Pairing of 58 active electrons in shells of a spherical metal cluster: quasi-spin bounds

Above 13 frozen levels, the model keeps five levels (1j, 2g, 3d, 4s, 1k) at ε = 0, 0.1, 1.6, 2.2, 2.8 (in model units), with room for 15, 9, 5, 1, 17 time-reversed pairs. Of the 58 electrons, one in 1j and one in 2g stay unpaired (seniority 2), and their fixed energy 0.1 is left out. With p_j pairs in level j, and S₊ = Σ S_j₊ creating a pair in any state,
H = 0.2 p₂ + 3.2 p₃ + 4.4 p₄ + 5.6 p₅ − G S₊S₋, G = 0.06.
Bound the lowest energy E in this sector.

Bounds are rounded outwards (lower ones down, upper ones up), and the terms that go into them to the safe side. Gaps come from the printed numbers, unless stated otherwise.

Blocking leaves Ω = 14, 8, 5, 1, 17 places for 28 pairs. The levels are quasi-spins 7, 4, 5/2, 1/2, 17/2, with S_j₊S_j₋ = p_j(Ω_j − p_j + 1). The Fermi sea p = (14, 8, 5, 1, 0) gives E ≤ 22 − 0.06·(14·1 + 8·1 + 5·1 + 1·1) = 20.32. The total quasi-spin is ≤ 45/2, so its Casimir gives S₊S₋ ≤ 28·18 = 504 and E ≥ 22 − 0.06·504 = −8.24. The state φ that attains 504 fills each level to 28/45, and has energy (28/45)·117.2 − 30.24 ≤ 42.685.

Schur complement. The state φ draws 28 of 45 places without replacement, so its energy variance is (28·17/44)·[604/45 − (117.2/45)²] ≤ 71.8229. Orthogonal to φ the quasi-spin is ≤ 43/2, so S₊S₋ ≤ 27·17 and H ≥ 22 − 0.06·459 = −5.54. With φ's energy rounded down, the lower root of (42.6844 − E)(−5.54 − E) = 71.8229 gives E ≥ −6.986.

Barta. No off-diagonal element of H is positive, so E is at least the least local energy Hψ/ψ of any ψ > 0. With the amplitude Π x_j^p_j on each placement of the 28 pairs, Hψ/ψ = Σ 2ε_j p_j − G[28 + (Σ p_j/x_j)(Σ (Ω_j − p_j) x_j)]. For x = 1, 0.97, 0.64, 0.5, 0.21, the five lowest of the 1,174 fillings p and the highest are
(14, 8, 5, 1, 0): 22 − 0.06·(28 + 32.06·3.57) ≥ 13.452
(14, 8, 5, 0, 1): 23.2 − 0.06·(28 + 34.8219·3.86) ≥ 13.455
(11, 0, 0, 0, 17): 95.2 − 0.06·(28 + 91.9524·14.46) ≥ 13.742
(10, 1, 0, 0, 17): 95.4 − 0.06·(28 + 91.9834·14.49) ≥ 13.749
(9, 2, 0, 0, 17): 95.6 − 0.06·(28 + 92.0143·14.52) ≥ 13.757
(5, 8, 5, 1, 9): 72.4 − 0.06·(28 + 65.9171·10.68) ≥ 28.480
So E ≥ 13.452.

Two-level pieces. Write H as a sum of four pieces, each with one step of the spectrum and a share of G, so that E is at least the sum of their minima. With q pairs above level k, a piece is tridiagonal in q, for two quasi-spins that Perron–Frobenius makes maximal.
k | piece | quasi-spins | q | lowest ≥
1 | 0.2 q − 0.0006 S₊S₋ | 7, 31/2 | 14 to 28 | 2.6336
2 | 3 q − 0.0252 S₊S₋ | 11, 23/2 | 6 to 23 | 13.9745
3 | 1.2 q − 0.0168 S₊S₋ | 27/2, 9 | 1 to 18 | −0.2066
4 | 1.2 q − 0.0174 S₊S₋ | 14, 17/2 | 0 to 17 | −1.0542
Summing all four, E ≥ 15.347.

Cauchy–Schwarz. Here the hole ordering S₊S₋ = S₋S₊ + 11 does better. With weights w = 0.189, 0.113, 0.146, 0.065, 0.487 of sum 1, S₋S₊ ≤ Σ S_j₋S_j₊/w_j, so H ≥ Σ f_j(p_j) − 0.66 with convex f_j:
f₁ = −(0.06/0.189)(p + 1)(14 − p), increments −3.810, −3.175, −2.540, −1.905, …, 4.444
f₂ = 0.2 p − (0.06/0.113)(p + 1)(8 − p), increments −2.986, −1.924, −0.862, 0.200, 1.262, 2.324, 3.386, 4.448
f₃ = 3.2 p − (0.06/0.146)(p + 1)(5 − p), increments 1.967, 2.789, 3.611, 4.433, 5.255
f₄ = 4.4 p − (0.06/0.065)(p + 1)(1 − p), increments 5.323
f₅ = 5.6 p − (0.06/0.487)(p + 1)(17 − p), increments 3.752, 3.998, 4.245, 4.491, …, 7.694
The 28 smallest increments end at 4.444 (next: 4.448) and give p = (14, 7, 4, 0, 3), so E ≥ 0 − 2.8478 + 10.7452 − 0.9231 + 9.9006 − 0.66 ≥ 16.214.

The projected BCS state (S₁₊ + 0.96 S₂₊ + 0.34 S₃₊ + 0.15 S₄₊ + 0.078 S₅₊)²⁸|blocked⟩/28! has a squared norm of about 1.55×10⁻⁵, the t²⁸ coefficient of (1 + t)¹⁴ (1 + 0.9216 t)⁸ (1 + 0.1156 t)⁵ (1 + 0.0225 t) (1 + 0.006084 t)¹⁷. It has ⟨p⟩ ≈ 13.6, 7.74, 3.92, 0.389, 2.36 and, from unrounded values, Σ 2ε_j⟨p_j⟩ ≤ 29.01568 and ⟨S₊S₋⟩ ≥ 183.01459, so E ≤ 29.01568 − 0.06·183.01459 ≤ 18.0349. Barta's least and greatest local energies Hψ/ψ for a converged ψ > 0 (1,174 components, 50 ms) give 17.9709 ≤ E ≤ 17.9710, with ⟨p⟩ ≈ 13.6, 7.74, 3.94, 0.412, 2.32. That upper bound is a gain of 2.349 on the sea, of which this projected state misses 2.7%.

The column G = 0.06 gives the gap from each lower bound above to 17.9710, as a share of that gain. The other two use their own gains, and retuned, unrounded bounds.
method | G = 0.015 | G = 0.06 | G = 0.24 | time
Casimir | 21851% | 1116% | 63% | <1 ms
Schur | 24051% | 1062% | 50% | <1 ms
Barta | 1192% | 192% | 4.7% | 40 ms
two-level pieces | 420% | 112% | 1.4% | 90 ms
Cauchy–Schwarz | 0.27% | 75% | 22% | 70 ms